Frustrating spins 1 on a pair of butterflies sharing a wing tip

All 7 sites have spin s = 1. H = Σ J Sᵢ·Sⱼ over 10 bonds:
J = 2 on 1–2
J = 1 on 1–4, 2–3, 4–5, 4–6, 5–7, 6–7
J = x on 1–3, 2–4, 5–6
As x rises from 0, bound the first point x* at which the ground state's total spin changes.

Bounds are rounded outwards (lower ones down, upper ones up), and the intercepts and slopes of the states' lines are rounded up. Percentages come from the printed bounds.

Write H = A + xB. For x ≤ 0, Lieb–Mattis applies to the sublattices {1,3,5,6} and {2,4,7}, of spins 4×1 = 4 and 3×1 = 3, so S = 1. Let E be the lowest energy with S = 1, and F that of the other 7 sectors. Certified diagonalization (<0.1 s) gives, at x = 0:
S | multiplets | energy ≥ | slope ⟨B⟩ ≤
0 | 36 | −10.534 | 2.091
1 | 91 | −11.223 | 2.602
2 | 105 | −9.980 | 2.483
3 | 84 | −7.917 | 2.499
4 | 49 | −5.147 | 2.546
The 3 sectors left out have energy ≥ −1.697.

Split B into solvable pieces:
  S₁·S₃ ≥ −1×(1 + 1) = −2
  S₂·S₄ ≥ −1×(1 + 1) = −2
  S₅·S₆ ≥ −1×(1 + 1) = −2
So B ≥ −2 − 2 − 2 = −6. By Weyl, F ≥ −10.534 − 6x while E's state at x = 0 gives E ≤ −11.222 + 2.602x, so x* ≥ 0.688/8.602 ≥ 0.0799.

E and F are concave, so they lie above their chords and below their states' lines ⟨A⟩ + x⟨B⟩. The spin holds while one of E's lines is under F's chords, and has changed once one of F's lines is under E's chords. A coarse scan first finds the spin changed at x = 1, so start there.
x = 1: E ≥ −9.002 with line −8.679 − 0.322x, and F ≥ −9.572 (S = 0) with line −9.158 − 0.412x.
  −11.222 + 2.602x minus F's chord is −0.688 at 0 and 0.952 at 1, so x* ≥ 1×0.688/1.64 ≥ 0.41.
  −9.158 − 0.412x minus E's chord is 2.065 at 0 and −0.568 at 1, so x* ≤ 1×2.065/2.633 ≤ 0.79.
x = 0.5: E ≥ −9.993 with line −11.13 + 2.277x, and F ≥ −9.705 (S = 0) with line −10.23 + 1.053x.
  [0, 0.5] is safe: at worst, at 0.5, −9.991 < −9.705.
  −11.13 + 2.277x minus F's chord is −0.2865 at 0.5 and 0.719 at 1, so x* ≥ 0.5 + 0.5×0.2865/1.0055 ≥ 0.64.
  −9.158 − 0.412x minus E's chord is 0.629 at 0.5 and −0.568 at 1, so x* ≤ 0.5 + 0.5×0.629/1.197 ≤ 0.77.
x = 0.7: E ≥ −9.558 with line −10.999 + 2.06x, and F ≥ −9.56 (S = 0) with line −9.836 + 0.396x.
  −10.999 + 2.06x minus F's chord is −0.264 at 0.5 and 0.003 at 0.7, so x* ≥ 0.5 + 0.2×0.264/0.267 ≥ 0.6977.
  −9.836 + 0.396x minus E's chord is 0.355 at 0.5 and −0.0008 at 0.7, so x* ≤ 0.5 + 0.2×0.355/0.3558 ≤ 0.6996.

So 0.6977 ≤ x* ≤ 0.6996. The width is 0.27% of the lower end, and Weyl's bound reached 11% of that end. To first order in x, S = 0 would cross at (−10.534 + 11.223)/(2.602 − 2.091) ≈ 1.35. Classical spins start to cant near 0.500. Further diagonalization finds a ground state with S = 0 at x = 0.701 and 1; S = 1 at x = 1.5; S = 0 at x = 2; S = 1 at x = 3, 5 and 10.